Local energies of the spin-(1, 3/2) Ising chain with single-ion anisotropy and a field along x

Each cell n ∈ ℤ has spins aₙ and bₙ of lengths 1 and 3/2 (ħ = 1), and

H = Σₙ [−aᶻₙbᶻₙ − bᶻₙaᶻₙ₊₁ + 0.25 [(aᶻₙ)² + (bᶻₙ)²] − aˣₙ − bˣₙ].

Bound the ground-state energy per cell, e, by Barta's inequality with Jastrow functions.

Bounds are rounded outwards (lower ones down, upper ones and ⟨H⟩ up). Gaps come from the printed bounds.

No off-diagonal element in the z basis is positive. The ground state is then nonnegative, so for any ψ > 0, e is an average of the local energy Hψ/ψ per cell over configurations, and at least its minimum. For spins of length s and z component m, put ψ = φ Π √binomial(2s, s + m). A step from m to m ± 1 then contributes s ∓ m in place of a square root. A pattern lists the sites in the order a₁, b₁, a₂, … and repeats. In patterns, +, 0 and − are m = 1, 0 and −1. Single and double arrows are m = ±½ and ±3/2.

For φ = 1 the local energy is −4.6875 on +⇑, −3.1875 on +↑, −1.1875 on +↓, 1.3125 on +⇓ and −2.4375 on 0↑, and a search of all patterns finds nothing lower than −4.6875.

For φ = Πₙ u^((aᶻₙ)²) v^((bᶻₙ)²), lowering aᶻₙ multiplies φ by u^(−2aᶻₙ + 1); lowering bᶻₙ, by v^(−2bᶻₙ + 1) (with the values before the move).

pattern | local energy | at u = 3/2, v = 3/2
+⇑ | −2.1875 − u⁻¹ − 1.5v⁻² | −3.5208
+↑ | −1.6875 − u⁻¹ − 0.5v² | −3.4792
+↓ | 0.3125 − u⁻¹ − 0.5v² | −1.4792
+⇓ | 3.8125 − u⁻¹ − 1.5v⁻² | 2.4792
0↑ | −0.9375 − 0.5v² − u | −3.5625

Each piece of the local energy depends on at most two consecutive spins, so a configuration is a path through overlapping words, and the lowest is a cycle. The table shows a few, including the lowest from a search of them all, the pattern 0↑, so e ≥ −3.5625.

For φ = Πₙ u^((aᶻₙ)²) v^(2 (aᶻₙbᶻₙ + bᶻₙaᶻₙ₊₁)) w^((bᶻₙ)²), lowering aᶻₙ multiplies φ by u^(−2aᶻₙ + 1) v^(−2bᶻₙ₋₁ − 2bᶻₙ); lowering bᶻₙ, by v^(−2aᶻₙ − 2aᶻₙ₊₁) w^(−2bᶻₙ + 1).

pattern | local energy | at u = 4/3, v = 6/5, w = 9/8
+⇑ | −2.1875 − u⁻¹v⁻⁶ − 1.5v⁻⁴w⁻² | −3.01023
+↑ | −0.6875 − u⁻¹v⁻² − v⁻⁴ − 0.5v⁴w² | −3.0028
+↓ | 1.3125 − u⁻¹v² − 0.5v⁻⁴w² − v⁴ | −2.1463
+⇓ | 3.8125 − u⁻¹v⁶ − 1.5v⁴w⁻² | −0.8846
0⇑ | 0.5625 − 1.5w⁻² − 0.5(uv⁻⁶ + uv⁶) | −2.8366
0↑ | −0.9375 − 0.5(w² + uv⁻² + uv²) | −2.9933

With words of three spins, the search finds no cycle below the pattern +⇑, so e ≥ −3.0103.

A matrix-product state of bond dimension 16 gives e ≤ −2.8586. Each row below optimizes one factor for every product of z components of its type and of even degree. Distances count places in the order above. The factors printed above were simplified, so a row of the same type can do better. A gap is the distance to −2.8586 as a fraction of that bound's depth below the infinite-temperature energy of 23/48.

products | factors | e ≥ | gap | some lowest patterns | ⟨H⟩ in ψ | time
one site | 2 | −3.532 | 20% | +⇑, 0↓, −↓ | −1.578 | 0.02 s
pairs, distance ≤ 1 | 4 | −2.989 | 3.9% | +⇑, +↑, 0⇑ | −2.610 | 0.02 s
pairs, distance ≤ 2 | 6 | −2.956 | 2.9% | +⇑, −⇓, +⇑+↑ | −2.654 | 0.03 s
pairs, distance ≤ 3 | 8 | −2.952 | 2.8% | +⇑, −⇓, +⇑+↑ | not computed | 0.2 s
degree ≤ 4, distance ≤ 1 | 8 | −2.953 | 2.8% | +⇑, +↑, 0⇑ | −2.662 | 0.04 s
degree ≤ 4, distance ≤ 2 | 20 | −2.885 | 0.79% | +⇑, +↑, 0↑ | −2.739 | 0.6 s

So local energies and that state give −2.885 ≤ e ≤ −2.8586. The lower bound comes from the optimized factors of the row “degree ≤ 4, distance ≤ 2”, by a separate certificate that is not printed. For comparison, locally translation-invariant density matrices on four spins give e ≥ −2.8652 (0.3 s), a gap of 0.0066, which is 4.0 times narrower than the 0.0264 of local energies. Altogether, with those density matrices, −2.8652 ≤ e ≤ −2.8586.